From D towards DQG, one inequality at a time: the metaphosphate ion (PO₃⁻) with P–O1 at 2.6 Å, (6e, 5o)

The model geometry is planar D3h, with these bond lengths in Å: each P–O 1.50. From there P–O1 is set to 2.6 Å, the pieces moving rigidly. H is the Coulomb Hamiltonian of 6 electrons in the 5 natural orbitals of a ¹A₁ CASSCF/cc-pVDZ solution, with 17 inner orbitals (9 a₁, 2 b₁, 6 b₂) kept full. This finite model is defined by its integrals in double precision, and its lower bounds say nothing about the continuum.

Orbitals (C2v labels; main atomic weights):
1 (a₂): nonbonding π; O2/O3 2p 97%
2 (b₁): O1 2pπ
3 (a₁): mixed; O1 2p 32%, P 3p 24%, P 3s 22%
4 (a₁): σ*(P–O1); O1 2p 68%, P 3s 13%
5 (b₁): π*(P–O); P 3p 54%, O2/O3 2p 22%, non-valence 19%

The determinant Φ with occupations |22200⟩ lies at −565.1763 hartree. E is H's lowest singlet eigenvalue, in millihartree (mEh) from there, and −E will be called the correlation energy. Starting from the D lower bound, how much does each short violated inequality of type Q or G buy?

Energy bounds are rounded outwards (lower ones down, upper ones up). The gaps and percentages that follow come from the printed numbers.

⟨H⟩ is linear in the one- and two-electron density matrices (the moments), so its minimum under conditions that every state obeys is a lower bound, here certified in interval arithmetic. The minimizing moments are called the optimum. With annihilators a, occupations n = a†a and their total N, ⟨B†B⟩ ≥ 0 for any linear combination B of monomials aa (D), a†a† (Q) or a†a (G). The moments are spin-invariant, and obey the sum rules ⟨X(N − 6)⟩ = ⟨XS_z⟩ = 0 for X = 1 or a†a.

Full CI (18 ¹A₁ functions) gives a state Ψ with the leading weights |22200⟩ 0.879, |22020⟩ 0.048, |21111⟩ 0.036, |20220⟩ 0.024, |20202⟩ 0.0027, |21021⟩ 0.0026 and occupations 1.995, 1.901, 1.854, 0.191, 0.059. Ψ proves E ≤ −82.20 and is numerically exact, so a lower bound's gap to that is its own slack. D gives E ≥ −2548.4, a gap of 3000% of the correlation energy, and DQG gives E ≥ −94.75 (15%, in 0.02 s). Each step below finds a few monomials that expose a violation in the last optimum, imposes the condition on all their combinations (a small block of its matrix), and minimizes again. Progress is given as a share of the way from D to DQG. Moments are uncertified, and those of the D optimum include the occupations 3.000, 2.799, 0.000, 0.000, 0.201.

Step 1. The optimum violates G on orbitals 1 [nonbonding π] and 2 [O1 2pπ]. For B = a†₁↑a₂↓, B†B = (1−n₁↑)n₂↓ = n₂↓ − n₁↑n₂↓ has the mean 0.002 in Ψ, but −2.799 in that optimum. Then E ≥ −2530.4, up by 18.0, and 0.7% of the way.

Step 2. The optimum violates Q on orbital 1 [nonbonding π]. For B = a†₁↑a†₁↓, B†B = (1−n₁↑)(1−n₁↓) = 1 − n₁↑ − n₁↓ + n₁↑n₁↓ has the mean 0.003 in Ψ, but −2.000 in that optimum. Then E ≥ −1867.3, up by 663.1, and 28% of the way.

Step 3. The optimum violates Q on orbital 2 [O1 2pπ]. For B = a†₂↑a†₂↓, B†B = (1−n₂↑)(1−n₂↓) = 1 − n₂↑ − n₂↓ + n₂↑n₂↓ has the mean 0.031 in Ψ, but −1.784 in that optimum. Then E ≥ −1805.5, up by 61.8, and 30% of the way.

Step 4. The optimum violates Q on orbitals 3 [mixed] and 4 [σ*(P–O1)]. Take B₁ = a†₄↑a†₄↓ and B₂ = a†₃↑a†₃↓.
rounded mean of | Ψ | after step 3
B₁†B₁ = (1−n₄↑)(1−n₄↓) = 1 − n₄↑ − n₄↓ + n₄↑n₄↓ | 0.886 | −0.127
B₂†B₂ = (1−n₃↑)(1−n₃↓) = 1 − n₃↑ − n₃↓ + n₃↑n₃↓ | 0.054 | −0.262
B₁†B₂ = a₄↓a₄↑a†₃↑a†₃↓ = a†₃↑a†₃↓a₄↓a₄↑ | −0.208 | −0.757
The last column's −0.262 for B₂ is already impossible, and the cross term makes it worse. For B = B₁ + B₂, ⟨B†B⟩ = −0.127 − 0.262 − 2×0.757 = −1.903, against 0.524 in Ψ. Then E ≥ −1467.2, up by 338.3, and 44% of the way.

Step 5. The optimum violates G on orbitals 1 [nonbonding π], 3 [mixed] and 4 [σ*(P–O1)]. Take B₁ = a†₃↑a₁↑ and B₂ = a†₄↑a₁↑.
rounded mean of | Ψ | after step 4
B₁†B₁ = n₁↑(1−n₃↑) = n₁↑ − n₁↑n₃↑ | 0.073 | 0.082
B₂†B₂ = n₁↑(1−n₄↑) = n₁↑ − n₁↑n₄↑ | 0.902 | −0.082
B₁†B₂ = −n₁↑a†₄↑a₃↑ | 0.000 | −0.660
The last column's −0.082 for B₂ is already impossible, and the cross term makes it worse. For B = B₁ + B₂, ⟨B†B⟩ = 0.082 − 0.082 − 2×0.660 = −1.320, against 0.975 in Ψ. Then E ≥ −1439.5, up by 27.7, and 45% of the way.

Step 6. The optimum violates Q on orbitals 2 [O1 2pπ] and 3 [mixed]. Take B₁ = a†₃↑a†₃↓ and B₂ = a†₂↑a†₂↓.
rounded mean of | Ψ | after step 5
B₁†B₁ = (1−n₃↑)(1−n₃↓) = 1 − n₃↑ − n₃↓ + n₃↑n₃↓ | 0.054 | 0.000
B₂†B₂ = (1−n₂↑)(1−n₂↓) = 1 − n₂↑ − n₂↓ + n₂↑n₂↓ | 0.031 | 0.000
B₁†B₂ = a₃↓a₃↑a†₂↑a†₂↓ = a†₂↑a†₂↓a₃↓a₃↑ | 0.036 | −0.505
In the last column B₁ has a mean square of about zero, which by Cauchy–Schwarz leaves no room for such a cross term. For B = B₁ + B₂, ⟨B†B⟩ = 0.000 + 0.000 − 2×0.505 = −1.010, against 0.157 in Ψ. Then E ≥ −1432.1, up by 7.4, and 45% of the way.

Step 7. The optimum violates Q on orbitals 3 [mixed] and 4 [σ*(P–O1)]. Take B₁ = a†₃↑a†₄↓ and B₂ = a†₃↓a†₄↑.
rounded mean of | Ψ | after step 6
B₁†B₁ = (1−n₃↑)(1−n₄↓) = 1 − n₃↑ − n₄↓ + n₃↑n₄↓ | 0.018 | −0.126
B₂†B₂ = (1−n₃↓)(1−n₄↑) = 1 − n₃↓ − n₄↑ + n₃↓n₄↑ | 0.018 | −0.126
B₁†B₂ = a₄↓a₃↑a†₃↓a†₄↑ = a†₃↓a†₄↑a₄↓a₃↑ | −0.015 | 0.449
The last column's −0.126 for B₁ is already impossible, and the cross term makes it worse. For B = B₁ − B₂, ⟨B†B⟩ = −0.126 − 0.126 − 2×0.449 = −1.150, against 0.066 in Ψ. Then E ≥ −1415.3, up by 16.8, and 46% of the way.

Step 8. The optimum violates Q on orbitals 1 [nonbonding π] and 2 [O1 2pπ]. Take B₁ = a†₂↑a†₂↓ and B₂ = a†₁↑a†₁↓.
rounded mean of | Ψ | after step 7
B₁†B₁ = (1−n₂↑)(1−n₂↓) = 1 − n₂↑ − n₂↓ + n₂↑n₂↓ | 0.031 | 0.000
B₂†B₂ = (1−n₁↑)(1−n₁↓) = 1 − n₁↑ − n₁↓ + n₁↑n₁↓ | 0.003 | 0.000
B₁†B₂ = a₂↓a₂↑a†₁↑a†₁↓ = a†₁↑a†₁↓a₂↓a₂↑ | 0.003 | 0.573
In the last column B₁ has a mean square of about zero, which by Cauchy–Schwarz leaves no room for such a cross term. For B = B₁ − B₂, ⟨B†B⟩ = 0.000 + 0.000 − 2×0.573 = −1.146, against 0.028 in Ψ. Then E ≥ −1404.4, up by 10.9, and 47% of the way.

Step 9. The optimum violates Q on orbitals 1 [nonbonding π] and 3 [mixed]. Take B₁ = a†₃↑a†₃↓ and B₂ = a†₁↑a†₁↓.
rounded mean of | Ψ | after step 8
B₁†B₁ = (1−n₃↑)(1−n₃↓) = 1 − n₃↑ − n₃↓ + n₃↑n₃↓ | 0.054 | 0.309
B₂†B₂ = (1−n₁↑)(1−n₁↓) = 1 − n₁↑ − n₁↓ + n₁↑n₁↓ | 0.003 | 0.000
B₁†B₂ = a₃↓a₃↑a†₁↑a†₁↓ = a†₁↑a†₁↓a₃↓a₃↑ | 0.002 | 0.617
In the last column B₂ has a mean square of about zero, which by Cauchy–Schwarz leaves no room for such a cross term. For B = B₁ − B₂, ⟨B†B⟩ = 0.309 + 0.000 − 2×0.617 = −0.925, against 0.053 in Ψ. Then E ≥ −1403.5, up by 0.9, and 47% of the way.

Step 10. The optimum violates G on orbitals 2 [O1 2pπ], 3 [mixed] and 4 [σ*(P–O1)]. Take B₁ = a†₂↑a₄↓ and B₂ = a†₂↑a₃↓.
rounded mean of | Ψ | after step 9
B₁†B₁ = (1−n₂↑)n₄↓ = n₄↓ − n₂↑n₄↓ | 0.040 | 0.307
B₂†B₂ = (1−n₂↑)n₃↓ = n₃↓ − n₂↑n₃↓ | 0.032 | −0.038
B₁†B₂ = (1 − n₂↑)a†₄↓a₃↓ | −0.003 | 0.451
The last column's −0.038 for B₂ is already impossible, and the cross term makes it worse. For B = B₁ − B₂, ⟨B†B⟩ = 0.307 − 0.038 − 2×0.451 = −0.633, against 0.078 in Ψ. Then E ≥ −1385.2, up by 18.3, and 47% of the way.

Some later steps, taken in the same way:
step | type | the block's lowest eigenvalue | E ≥ | of the way | gap over −E
15 | Q | −0.49 | −963.9 | 65% | 1073%
20 | Q | −0.24 | −710.8 | 75% | 765%
30 | G | −0.099 | −578.3 | 80% | 604%
40 | G | −0.058 | −477.6 | 84% | 481%

At step 10, withdrawing the block of step 1, 2, 3, 4, 5, 6, 7, 8, 9 or 10 would cost 17.0, under 0.1, under 0.1, 288.5, 14.4, 14.4, 39.6, 8.3, 0.3 or 18.3 mEh. After step 40, the whole matrices still have an eigenvalue of −0.20 in Q and −0.83 in G.